Electron capture from hydrogen (n = 2) into Al¹²⁺ (n = 18)

An electron in ℝ³ has H = −½Δ − 13/r_A − 1/r_B in atomic units, with A and B fixed R apart. In ξ = (r_A+r_B)/R and η = (r_B−r_A)/R, the level 18wπ of AlH¹³⁺ has axial angular momentum m = 1, no node in ξ and 16 nodes in η, and 19xπ has one more in η (the names are those of the united atom). How close do their energies E come for 75 ≤ R ≤ 100?

Bounds are rounded outwards (lower ones down, upper ones up). Percentages and the tables' bounds on the gap come from the printed numbers.

A's n = 18 parabolic state with n₁ = 0, n₂ = 16 has E ≈ −0.2608 − 1/R − 432/(13R²) − 1163/R³, and B's n = 2 state with n₂ = 0 has E ≈ −1/8 − 13/R + 78/R³. To order 1/R these uncertified curves meet at 12/(11/81) = 88.4, and with all their terms at 84.2. Their combinations have 16 + 0 = 16 or 17 nodes in η.

With E = −2p²/R², 2r_Ar_B(H−E) is the sum of X = −∂(ξ²−1)∂ + 1/(ξ²−1) + p²(ξ²−1) − 14Rξ on ξ > 1 and Y = −∂(1−η²)∂ + 1/(1−η²) + p²(1−η²) − 12Rη on |η| < 1. Both levels use X's lowest eigenvalue α, with Y's 17th or 18th β. Those never coincide, so 18wπ and 19xπ can't cross. As α + β grows with p and vanishes at a level, the level is above a trial energy exactly when α + β > 0 there. On Laguerre and Legendre series, X and Y are diagonal plus a sum of squares. Dropping the squares beyond a cut gives exact floors under α and β, and zeroing the coefficients beyond it gives ceilings.
At R = 83.2765 and p = 31.2287, 18wπ has α ≤ −1082.7132 and β ≤ 1082.7126, so α + β ≤ −0.0006, and 19xπ has α ≥ −1082.7133 and β ≥ 1082.7146, so α + β ≥ 0.0013. In Y, 975.2(1−η²) − 999.3η crests at η = −0.51 with the value 1231.2, 148.5 above 18wπ's β ≈ 1082.7, so the electron has to tunnel from B to A.

At 83.2765, cuts at N Laguerre and L Legendre terms give:
N | L | 18wπ | 19xπ | apart by at least | time
3 | 39 | [−0.500, −0.281] | [−0.432, −0.260] | overlap | 30 ms
3 | 42 | [−0.351, −0.281] | [−0.328, −0.271] | overlap | 30 ms
4 | 46 | [−0.2853, −0.2812] | [−0.2814, −0.2799] | overlap | 30 ms
4 | 50 | [−0.28137, −0.28124] | [−0.28134, −0.28122] | overlap | 40 ms
5 | 54 | [−0.28125166, −0.28125066] | [−0.28125014, −0.28124919] | 0.00000052 | 40 ms
6 | 58 | [−0.28125076, −0.28125074] | [−0.28124929, −0.28124927] | 0.00000145 | 40 ms

From 75 to 100 the two trade places. The last column has each one's probability (uncertified) of being on B's side of the crest in Y's potential.
R | 18wπ | 19xπ | gap ≤ | on B
75 | [−0.299, −0.298] | [−0.286, −0.285] | 0.014 | >0.99, <0.01
83.274 | [−0.2812549, −0.2812548] | [−0.2812510, −0.2812509] | 4.0×10⁻⁶ | 0.96, 0.04
83.2755 | [−0.2812523, −0.2812522] | [−0.2812502, −0.2812501] | 2.2×10⁻⁶ | 0.85, 0.15
83.2765 | [−0.281250747, −0.281250746] | [−0.281249276, −0.281249275] | 1.48×10⁻⁶ | 0.50, 0.50
83.2775 | [−0.2812499, −0.2812498] | [−0.2812479, −0.2812478] | 2.1×10⁻⁶ | 0.15, 0.85
83.279 | [−0.2812491, −0.2812490] | [−0.2812452, −0.2812451] | 4.0×10⁻⁶ | 0.04, 0.96
100 | [−0.276, −0.275] | [−0.256, −0.255] | 0.021 | <0.01, >0.99

A table says nothing between its rows, but the product RE falls as R grows, by the virial theorem. So on a stretch [x, y] the gap is at least (y × 19xπ's floor at y − x × 18wπ's ceiling at x)/y. For instance,
on [93.4, 100], (93.4×0.277 − 100×0.256)/100 ≥ 0.00271;
on [89.5, 93.4], (89.5×0.278 − 93.4×0.265)/93.4 ≥ 0.00139;
on [87.1, 89.5], (87.1×0.2797 − 89.5×0.2704)/89.5 ≥ 0.00179;
on [83.27661, 83.27678], (83.27661×0.28125062 − 83.27678×0.28124893)/83.27678 ≥ 1.11×10⁻⁶;
on [83.27645, 83.27661], (83.27645×0.2812508 − 83.27661×0.28124915)/83.27661 ≥ 1.10×10⁻⁶;
on [83.27628, 83.27645], (83.27628×0.28125101 − 83.27645×0.28124934)/83.27645 ≥ 1.09×10⁻⁶;
on [75.1, 78.6], (75.1×0.2983 − 78.6×0.2835)/78.6 ≥ 0.00151;
on [75, 75.1], (75×0.298 − 75.1×0.286)/75.1 ≥ 0.0116.
48 stretches prove a gap of at least 1.00×10⁻⁶, 64 stretches (3.1 s) prove 1.35×10⁻⁶, and 108 stretches (5.5 s) prove 1.45×10⁻⁶. So the least gap is in [1.45×10⁻⁶, 1.48×10⁻⁶], which fixes it to 2.1%; its top end is 0.0012% of hydrogen's n = 2 binding energy.

The slopes of the two series differ by 12/R² − 66.5/R³ − 3722/R⁴ = 0.00154 at R = 83.3. With that, Landau–Zener theory (no bound) gives even odds of capture in one passage at the radial speed π(1.48×10⁻⁶)²/(2 ln 2 × 0.00154) = 3.2×10⁻⁹.